The saturation field of the periodic Anderson model on the dimerized chain

Spin-½ electrons move on an infinite one-dimensional lattice with sites A and B in each cell. Each site i also has a second orbital, labelled i′. Each cell's bonds, with the far end's cell offset in brackets, are of two types:
  α (strong): A–B, with t = 1
  β (weak): B–A(1), with t = 0.5
Each site has two bonds.

  H = −Σ_bonds t T_ij + Σ_sites [U₂ d_i′ − v T_ii′],

with T_ij = Σ_σ (c†_iσ c_jσ + h.c.), n_i = n_i↑ + n_i↓ and d_i = n_i↑ n_i↓. Here U₂ = 4 and v = 1.5. There are n = 2 electrons per site, or 4 per cell. A field adds −ω times the total Sᶻ. What is the least ω = ω_c at which the state with all spins up is a ground state?

Bounds are rounded outwards (lower ones down, upper ones up), and Lanczos's values of Δ up; a tiny safety margin can shift even round values. Percentages come from the printed bounds.

A lower bound on ω_c. The polarized state cannot hop, and is an eigenstate of H with energy 0 per site. If one flipped spin changes H by Δ, a dilute gas of them wins for ω < −Δ. Apply 3 S⁻_A − S⁻_A′ − 3 S⁻_B + S⁻_B′, summed over the cells R with phase exp(ikR) at k = 0. Lanczos's recursion from this state has the diagonal elements 0, 16/13, ≈1.6348, ≈1.9303, ≈0.94101 and squared couplings 11.7, 7781/845, ≈8.6872, ≈6.9127. Numbers marked ≈ are rounded from exact fractions, which the later steps use. Two vectors give Δ = 8/13 − √(64/169 + 11.7) ≤ −2.8600, and further ones −3.6805, −3.9595 and −4.0630.
A larger basis has every configuration, up to translation, that H reaches in a few steps from a flip within one site. With 148 of them, the lowest Δ is about −4.298 at k = 0, −4.280 at π/6, −4.227 at π/3, −4.140 at π/2, −4.024 at 2π/3, −3.884 at 5π/6 and −3.756 at π. At k = 0 the proved bounds are:
steps | configurations | ω_c is at least
1 | 20 | 3.7140
2 | 36 | 4.0357
3 | 52 | 4.1734
4 | 68 | 4.2255
6 | 100 | 4.2739
9 | 148 | 4.2979
12 | 196 | 4.3059
The flip can also fall apart. A hole at k = 0 changes H by at most −2.4270, and a distant down electron at k = 0 by at most −1.8824, so ω_c ≥ 4.3094, which is better.

An upper bound. Spread the terms of one cell of H − ωSᶻ − μ Σ (n_i + n_i′) over equivalent places in a cluster operator h, or in several (I, II, …). The whole is then a positive sum of symmetric copies of these, so if all spins up is lowest in each, it is an exact ground state. The table has the least ω for which this was proved, with each type of term's total shared equally and with the shares optimized. In equal sharing, each of several clusters counts once for every symmetric copy that it has per cell. All sites are equivalent. Sites are named by position, so B1 is site B of cell 1.
row | sites | bonds | equal weights | optimized | excess over 4.3094 | seconds
(a) | A0 B0; B0 A1 | 1α; 1β | 5.201 | 4.379 | 1.6% | 0.3
(b) | A0 B0 A1 | 1α 1β | 4.656 | 4.357 | 1.1% | 0.7
(c) | A0 B0 A1 B1 | 2α 1β | 4.545 | 4.346 | 0.85% | 14

Row (a), with sites numbered from 1 as listed, has bonds α 12 in I and β 12 in II. At ω = 4.38 and μ = 0.269, take
  h on I = −1.798(T_11′ + T_22′)/2 − T_12 + 4.811(d_1′ + d_2′)/2 − 0.305(n_1 + n_2)/2 − 0.313(n_1′ + n_2′)/2 − 5.654(Sᶻ_1 + Sᶻ_2)/2 − 5.236(Sᶻ_1′ + Sᶻ_2′)/2.
  h on II = −1.202(T_11′ + T_22′)/2 − 0.5 T_12 + 3.189(d_1′ + d_2′)/2 − 0.233(n_1 + n_2)/2 − 0.225(n_1′ + n_2′)/2 − 3.106(Sᶻ_1 + Sᶻ_2)/2 − 3.524(Sᶻ_1′ + Sᶻ_2′)/2.
All spins up has −6.063 and −3.773. With Sᶻ lower by ½, 1, 3/2, … the lowest levels exceed that by about 0.01, 0.001, 0.84, 1.97, 3.50, 5.31, 8.11, 10.89 on I; 0.007, 0.0008, 0.49, 1.12, 2.20, 3.43, 5.03, 6.63 on II. So ω_c ≤ 4.38. The table's 4.379 has a separate certificate, not shown, with less rounded coefficients.

Row (c) has bonds α 12 34, β 23. At ω = 4.35 and μ = 0.281, take
  h = −0.793(T_11′ + T_44′)/2 − 2.207(T_22′ + T_33′)/2 − (T_12 + T_34)/2 − 0.5 T_23 + 2.081(d_1′ + d_4′)/2 + 5.919(d_2′ + d_3′)/2 − 0.153(n_1 + n_4)/2 − 0.409(n_2 + n_3)/2 − 0.136(n_1′ + n_4′)/2 − 0.426(n_2′ + n_3′)/2 − 2.7(Sᶻ_1 + Sᶻ_4)/2 − 6(Sᶻ_2 + Sᶻ_3)/2 − 2.318(Sᶻ_1′ + Sᶻ_4′)/2 − 6.382(Sᶻ_2′ + Sᶻ_3′)/2.
All spins up has −9.824. The levels exceed that by about 0.006, 0.002, 0.19, 0.40, 0.83, 1.43, 2.04, 2.85, 3.86, 4.90, 5.97, 7.18, 9.43, 11.86, 14.62, 17.40. So ω_c ≤ 4.35. The table's 4.346 has a separate certificate.

Row (c) is best, and equal weights reach only 4.545. Result: 4.3094 ≤ ω_c ≤ 4.346. So no larger complex can lie more than 0.0366 per flip below the best of the trial states. The upper bound comes from the separate certificate for row (c).